A correlation in the three-state Potts ferromagnet on the edge-decorated diamond lattice

The infinite edge-decorated diamond lattice has sites A to F in each cell (x,y,z). The bonds are A–B, A–F(0,0,−1), B–C, B–D, B–E(−1,0,0), C–F(0,−1,0), D–F, E–F and their translates, where a bare letter means cell 0. Each site has one of the colours a, b, c, and δᵢⱼ is 1 for equal colours and 0 otherwise. The Boltzmann weight has a factor (5/3)^δᵢⱼ for each bond. Bound ⟨δᵢⱼ⟩ on sites A and B, averaged over the lattice's symmetries, in any periodic Gibbs state.

Bounds are rounded outwards (lower ones down, upper ones up), and the gaps between them come from the printed numbers.

Averaging over lattice symmetries and permuting the colours keeps a state Gibbs. In a Gibbs state any finite set of free sites has Boltzmann probabilities given its boundary (the Dobrushin–Lanford–Ruelle equations), but the boundary's distribution is unknown. So any quantity's average lies between its least and greatest conditional mean, and terms that average to zero by symmetry may be added to it first. The tables give these conditional means, with one boundary state for each distinct row of means, and in each ⟨X⟩ is the wanted average.

Let site 0 = A be free, with the boundary 1 = B, 2 = F(0,0,−1). Take X = (δ₀₁ + δ₀₂)/2.
boundary | odds a:b:c | X
aa | 25:9:9 | 25/43
ab | 5:5:3 | 5/13
X is least at ab, so ⟨X⟩ ≥ 5/13. X is greatest at aa, so ⟨X⟩ ≤ 25/43.

Let sites 0 = A and 1 = B be free, with the boundary 2 = F(0,0,−1), 3 = C, 4 = D, 5 = E(−1,0,0). Take X = δ₀₁, Y = (δ₀₃ + δ₀₄ + δ₀₅)/3, V = (δ₃₄ + δ₃₅ + δ₄₅)/3 and W = (δ₀₂ + δ₁₃ + δ₁₄ + δ₁₅)/4. By symmetry ⟨Y⟩ = ⟨V⟩ and ⟨X⟩ = ⟨W⟩.
boundary | X | Y | V | W | X − (11/23)(Y − V) + (3/2)(X − W) | X + (7/15)(Y − V) − (13/10)(X − W)
aaaa | 0.5260 | 0.5260 | 1 | 0.6704 | 0.536 | 0.4925
aaab | 0.4898 | 0.4146 | 1/3 | 0.4625 | 0.492 | 0.492
aabb | 295/657 | 0.3496 | 1/3 | 290/657 | 0.453 | 0.447
aabc | 5/11 | 1/3 | 0 | 4/11 | 0.4315 | 0.492
abbb | 0.41684 | 0.33305 | 1 | 0.61997 | 0.4311 | 0.370
abbc | 25/59 | 0.2933 | 1/3 | 280/649 | 0.4313 | 0.415
X − (11/23)(Y − V) + (3/2)(X − W) is least at abbb, so ⟨X⟩ ≥ 0.4311. X + (7/15)(Y − V) − (13/10)(X − W) is greatest at aaaa, so ⟨X⟩ ≤ 0.4925.

Let sites 0 = A, 1 = B and 2 = C be free, with the boundary 3 = F(0,0,−1), 4 = D, 5 = E(−1,0,0), 6 = F(0,−1,0). Take X = (δ₀₁ + δ₁₂)/2, Y = (δ₀₆ + δ₂₃)/2, V = (δ₃₄ + δ₃₅ + δ₄₆ + δ₅₆)/4 and W = (δ₁₄ + δ₁₅)/2. By symmetry ⟨Y⟩ = ⟨V⟩ and ⟨X⟩ = ⟨W⟩.
boundary | X | Y | V | W | X + (1/17)(Y − V) − (1/37)(X − W) | X + (3/43)(Y − V) + (1/30)(X − W)
aaaa | 0.5082 | 0.5082 | 1 | 0.6280 | 0.483 | 0.470
aaab | 0.464 | 181/637 | 1/2 | 0.593 | 0.455 | 0.445
aaba | 0.470 | 0.470 | 1/2 | 0.393 | 0.466 | 0.470
aabb | 0.462 | 0.283 | 1/2 | 215/547 | 0.447 | 0.449
aabc | 285/637 | 0.273 | 1/4 | 205/539 | 0.447 | 0.451
abba | 0.4325 | 0.4325 | 0 | 0.5563 | 0.461 | 0.459
abbc | 295/689 | 0.260 | 0 | 325/583 | 0.4469 | 0.442
abca | 275/629 | 275/629 | 0 | 0.366 | 0.461 | 0.4701
X + (1/17)(Y − V) − (1/37)(X − W) is least at abbc, so ⟨X⟩ ≥ 0.4469. X + (3/43)(Y − V) + (1/30)(X − W) is greatest at abca, so ⟨X⟩ ≤ 0.4701.

Let sites 0 = F(0,0,−1), 1 = A and 2 = B be free, with the boundary 3 = C(0,1,−1), 4 = D(0,0,−1), 5 = E(0,0,−1), 6 = C, 7 = D, 8 = E(−1,0,0). Take X = (δ₀₁ + δ₁₂)/2, Y = (δ₀₃ + δ₀₄ + δ₀₅ + δ₂₆ + δ₂₇ + δ₂₈)/6, V = (δ₁₃ + δ₁₄ + δ₁₅ + δ₁₆ + δ₁₇ + δ₁₈)/6 and W = (δ₃₄ + δ₃₅ + δ₄₅ + δ₆₇ + δ₆₈ + δ₇₈)/6. By symmetry ⟨X⟩ = ⟨Y⟩ and ⟨V⟩ = ⟨W⟩.
boundary | X | Y | V | W | X + (8/39)(X − Y) − (3/29)(V − W) | X + (4/21)(X − Y) − (1/35)(V − W)
aaaaaa | 0.494294 | 0.709540 | 0.469956 | 1 | 0.505 | 0.46844
aaaaab | 0.474 | 0.576 | 319/777 | 2/3 | 0.480 | 0.462
aaaabb | 0.452 | 0.569 | 0.373 | 2/3 | 0.458 | 0.438
aaaabc | 5/11 | 277/537 | 0.367 | 1/2 | 0.456 | 0.447
aaabbb | 0.434 | 0.693 | 0.364 | 1 | 0.447 | 0.403
aaabbc | 95/217 | 0.565663 | 0.345326 | 2/3 | 0.444799 | 0.423
aabaab | 0.46553 | 0.44546 | 0.37299 | 1/3 | 0.466 | 0.468
aabaac | 0.463 | 0.445 | 0.366 | 1/3 | 0.463 | 0.465
aababb | 0.457 | 0.442 | 0.360 | 1/3 | 0.457 | 0.459
aababc | 5/11 | 19/49 | 185/539 | 1/6 | 0.450 | 0.462
aabacc | 295/657 | 0.441 | 0.343 | 1/3 | 0.450 | 0.450
aabbcc | 0.444 | 0.439 | 1/3 | 1/3 | 0.445 | 0.445
abcabc | 5/11 | 1/3 | 1/3 | 0 | 0.445 | 0.468
X + (8/39)(X − Y) − (3/29)(V − W) is least at aaabbc, so ⟨X⟩ ≥ 0.4447. X + (4/21)(X − Y) − (1/35)(V − W) is greatest at aaaaaa, so ⟨X⟩ ≤ 0.4685.

Using every such identity gives a linear program for the boundary states' probabilities. Each row below adds one set of free sites, which replaces any that it contains. Gaps are relative to |⟨δᵢⱼ⟩ − 1/3|, the distance from random states, which is 0.121 at the last row's midpoint.
region added | unknowns | ⟨δᵢⱼ⟩ ≥ | ⟨δᵢⱼ⟩ ≤ | gap | time
each single site | 6 | 0.384 | 0.582 | 164% | 0.01 s
A, B | 6 | 0.431 | 0.493 | 51% | <0.01 s
A, B, C | 8 | 0.448 | 0.469 | 17% | <0.01 s
F(0,0,−1), A, B | 30 | 0.448 | 0.469 | 17% | 0.03 s
A, B, C, D | 28 | 0.449 | 0.469 | 17% | 0.03 s
E(−1,0,0), A, B, C, D | 26 | 0.451 | 0.469 | 15% | 0.03 s
E(−1,0,0), F(−1,0,0), A, B, C, D | 31 | 0.4532 | 0.4571 | 3.2% | 0.4 s
D(0,0,−1), F(0,0,−1), A(0,1,−1), B(0,1,−1), C(0,1,−1), D(0,1,−1), A | 75 | 0.4540 | 0.4553 | 1.1% | 3 s

In row 6, the range is [0.451, 0.469] from one region and its own symmetries alone, the same with identities between single sites and the same with those between pairs. The largest shifts, in total variation, that each neighbour alone can cause in a site's distribution sum to as much as 4×0.2108 ≈ 0.843, so Dobrushin's criterion proves the Gibbs state unique. With the weight (5/3)^(δᵢⱼ) changed to w^(δᵢⱼ), row 6 gives [0.374, 0.376] at w = 6/5, [0.399, 0.403] at w = 4/3, [0.536, 0.636] at w = 5/2 and [0.611, 0.840] at w = 4.